Cutting a 10-site piece of the triangular lattice into fragments: lower bounds in the Hubbard model

The sites, with one orbital each, lie on a triangular grid:

   1   2   3
 4   5   6   7   8
   9          10

The 16 nearest-neighbour bonds are 1–2–3, 4–5–6–7–8, 1–4, 1–5, 2–5, 2–6, 3–6, 3–7, 4–9, 5–9, 7–10 and 8–10. The Hamiltonian is H = −t Σ hᵢⱼ + U Σ nᵢ↑nᵢ↓, where hᵢⱼ = Σσ (c†ᵢσ cⱼσ + h.c.) hops along a bond. Here t = 1 and U = 8, so energies are in units of t.

We bound E₀, the lowest energy of this finite lattice model with 11 electrons, using interacting pieces of at most six sites.

Bounds are rounded outwards (lower ones down, upper ones up). Gaps and percentages come from the printed numbers.

From above, the best determinant found gives 3.338 and a Lanczos vector of spin 1/2 over 52,920 determinants gives E₀ ≤ 2.189, with a hopping energy of −8.25. For a lower bound, put xᵢ = nᵢ − 1 and qᵢ = xᵢ²/2. Since Σxᵢ = 1, the on-site terms equal 8Σqᵢ + 4, and any multiple μ(Σxᵢ − 1) can be subtracted. If H is cut into pieces, E₀ is at least the sum of their lowest eigenvalues, each taken over all electron numbers N and spins S (Anderson's bound).

Start with the bonds. Each term is shared equally among those of the 16 pieces that contain it. Here μ = 3.6, which leaves a constant of 7.6. Like pieces share a row.

piece | how many | N, S | energy ≥
−h₁₂ + (8/3)q₁ + 2q₂ − 1.2x₁ − 0.9x₂ | 4 | 2, 0 | −1.156
−h₁₄ + (8/3)(q₁ + q₄) − 1.2(x₁ + x₄) | 1 | 2, 0 | −1.071
−h₁₅ + (8/3)q₁ + 1.6q₅ − 1.2x₁ − 0.72x₅ | 2 | 2, 0 | −1.219
−h₂₅ + 2q₂ + 1.6q₅ − 0.9x₂ − 0.72x₅ | 2 | 2, 0 | −1.297
−h₂₆ + 2(q₂ + q₆) − 0.9(x₂ + x₆) | 2 | 2, 0 | −1.237
−h₄₉ + (8/3)q₄ + 4q₉ − 1.2x₄ − 1.8x₉ | 1 | 2, 0 | −0.953
−h₅₉ + 1.6q₅ + 4q₉ − 0.72x₅ − 1.8x₉ | 1 | 2, 0 | −1.109
−h₇₈ + 2q₇ + 4q₈ − 0.9x₇ − 1.8x₈ | 2 | 2, 0 | −1.042
−h₈,₁₀ + 4(q₈ + q₁₀) − 1.8(x₈ + x₁₀) | 1 | 2, 0 | −0.829

So E₀ ≥ 7.6 − 4×1.156 − 1.071 − 2×1.219 − 2×1.297 − 2×1.237 − 0.953 − 1.109 − 2×1.042 − 0.829 = −10.576. The pieces' ground states disagree: ⟨q₄⟩ is 0.094 in {4, 9} but 0.137 in {4, 5} (the symmetry-averaged trial state has 0.077). Moving a little of a term to the piece where it contributes the higher energy raises the sum.

The next table tunes the shares, then adds a free-electron piece that spans the whole graph (its minimum is −Σ|one-electron levels|), and then lets overlapping pieces trade terms Sᵢ·Sⱼ, xᵢxⱼ and longer hops that cancel in the sum. Each entry has its own tuned μ. A piece that lies inside a larger one is dropped.

pieces | how many | sites in each | equal | tuned | free piece | trades | gap/hopping energy | seconds
bonds | 16 | 2 | −10.44 | −10.13 | −3.63 | −3.63 | 71% | 1.2
stars (a site and its neighbours) | 4 | 5–6 | 0.93 | 1.55 | 1.55 | 1.58 | 7.4% | 5.2
connected triples | 26 | 3 | −3.79 | −0.23 | −0.23 | −0.16 | 28% | 7.1
triangles | 7 | 3 | −1.13 | −0.26 | −0.26 | −0.23 | 29% | 0.7
connected sets of four | 40 | 4 | −3.01 | 0.84 | 0.84 | 1.00 | 14% | 36
fused triangles (joined in pairs where they share a bond) | 6 | 3–4 | 0.23 | 0.62 | 0.62 | 0.76 | 17% | 1.2

For the stars, the three steps remove 49%, 0% and 2% of the equal shares' gap.

Here is a whole certificate on the stars, with the shares from the column “tuned” rounded. Here μ = 2.1, which leaves a constant of 6.1. A piece's slack is its mean in the trial state less its bound.

piece | copies | N, S | energy ≥ | slack
−0.1h₁₂ − 0.15h₂₃ − 0.05(h₂₅ + h₂₆ + h₃₆) + 0.45q₁ + 1.1q₂ + 0.75q₃ + 0.1q₅ + 0.15q₆ − 0.1x₁ − 0.3x₂ − 0.25x₃ | 1 | 5, 1/2 | −0.139 | 0.091
−0.9h₁₂ − (h₁₄ + h₁₅ + h₄₅ + h₄₉ + h₅₉) − 0.65h₂₅ − 0.3h₂₆ − 0.6h₅₆ + 7.55q₁ + 3.5q₂ + 8(q₄ + q₉) + 6.95q₅ + 1.85q₆ − 2x₁ − 0.95x₂ − 2.1(x₄ + x₉) − 2.05x₅ − 0.55x₆ | 1 | 7, 1/2 | −2.066 | 0.177
−0.85h₂₃ − 0.3h₂₅ − 0.65h₂₆ − 0.9h₃₆ − 0.75h₃₇ − 0.4h₅₆ − 0.6h₆₇ + 3.4q₂ + 6.85q₃ + 0.95q₅ + 4.9q₆ + 2.8q₇ − 0.85x₂ − 1.8x₃ − 0.05x₅ − 1.3x₆ − 0.55x₇ | 1 | 5, 1/2 | −1.358 | 0.246
−0.05h₃₆ − 0.25h₃₇ − 0.4h₆₇ − (h₇₈ + h₇,₁₀ + h₈,₁₀) + 0.4q₃ + 1.1q₆ + 5.2q₇ + 8(q₈ + q₁₀) − 0.05x₃ − 0.25x₆ − 1.55x₇ − 2.1(x₈ + x₁₀) | 1 | 6, 0 | −1.031 | 0.169

So E₀ ≥ 6.1 − 0.139 − 2.066 − 1.358 − 1.031 = 1.506. The slacks add up to 0.683, which is this certificate's gap, and 36% of that lies in the piece on {2, 3, 5, 6, 7}. The best entry in the table of all the cuts gives 1.58 ≤ E₀ ≤ 2.189.